A two-dimensional donor in a magnetic field: moment bounds

In effective atomic units H = ½(p + A)² − 1/r in the continuum plane, with A_φ = 5r and no spin. Enclose E, the lowest level that goes as e^(imφ) with m = −4.

Bounds are rounded outwards (lower ones down, upper ones up). Gaps and percentages come from the printed numbers.

The radial potential is 8/r² − 1/r − 20 + 12.5r². Without the charge, the lowest radial function is g = r⁴ exp(−2.5r²), at 5. Write E = 5 − b. Then b > 0, and dropping the r² term gives b ≤ 2027/81.

The true radial function ψ is positive, so μⱼ = ∫rʲgψ dr are moments of a positive measure. Testing the equation against rʲg gives (b + 5j)μⱼ₊₁ = μⱼ + ½j(j + 8)μⱼ₋₁. From μ₀ = 1,
  μ₁ = 1/b
  μ₂ = (μ₁ + (9/2)μ₀)/(b + 5) = (2 + 9b)/[2b(5 + b)]
  μ₃ = (μ₂ + 10μ₁)/(b + 10) = (102 + 29b)/[2b(5 + b)(10 + b)]
  μ₄ = (μ₃ + (33/2)μ₂)/(b + 15) = (864 + 3094b + 297b²)/[4b(5 + b)(10 + b)(15 + b)]
  μ₅ = (μ₄ + 24μ₃)/(b + 20) = (74304 + 28870b + 1689b²)/[4b(5 + b)(10 + b)(15 + b)(20 + b)]
  μ₆ = (μ₅ + (65/2)μ₄)/(b + 25) = (1271808 + 4136100b + 590588b² + 19305b³)/[8b(5 + b)(10 + b)(15 + b)(20 + b)(25 + b)]

So every Hankel determinant of the moments is positive. Each is cleared of positive factors here, and solved within the interval left so far.
  μ₀μ₂ − μ₁²: −10 + 9b² > 0, so b ≥ 1.0540.
  μ₁μ₃ − μ₂²: 980 + 130b − 788b² − 81b³ > 0, so b ≤ 1.1320.
  3×3, from μ₀ to μ₄: 84000 − 125000b − 213700b² + 81600b³ + 118590b⁴ + 20651b⁵ + 972b⁶ > 0, so b ≥ 1.0892.
  3×3, from μ₁ to μ₅: 841428000 + 542004000b − 540686200b² − 425215400b³ − 141330780b⁴ − 21445878b⁵ − 1446107b⁶ − 34992b⁷ > 0, so b ≤ 1.0914.

To illustrate, take b a little off the final result. At b = 1.08, μ₁ to μ₄ are 0.925926, 0.892422, 0.916217 and 0.972710, and the matrix from μ₀ has pivots 1.00, 0.0351 and −0.054. At b = 1.1, μ₁ to μ₅ are 0.909091, 0.886736, 0.898887, 0.964598 and 1.06815, and the matrix from μ₁ has pivots 0.909, 0.0340 and −0.048. So both are excluded.

Exact root isolation continues this, with abs(b) taken at the last upper bound:
last moment | degree in b | b ≥ | b ≤ | gap/abs(b) | seconds
μ₂ | 2 | 1 | 26 | 23 | <0.001
μ₃ | 3 | 1.054 | 1.132 | 0.072 | 0.001
μ₄ | 6 | 1.089 | 1.132 | 0.039 | 0.003
μ₅ | 7 | 1.0892 | 1.0914 | 0.0020 | 0.004
μ₆ | 12 | 1.0903 | 1.0914 | 0.0010 | 0.007
μ₇ | 14 | 1.090342 | 1.090415 | 6.7e-5 | 0.008
μ₈ | 20 | 1.090380 | 1.090415 | 3.2e-5 | 0.02
μ₉ | 22 | 1.0903806 | 1.0903837 | 2.8e-6 | 0.02
μ₁₀ | 30 | 1.0903822 | 1.0903837 | 1.4e-6 | 0.03
μ₁₁ | 33 | 1.09038229 | 1.09038244 | 1.4e-7 | 0.05
So 3.90961756 ≤ E ≤ 3.90961771. First-order theory gives b ≈ √5·Γ(9/2)/Γ(5) ≈ 1.08372, which understates the binding by 0.61%.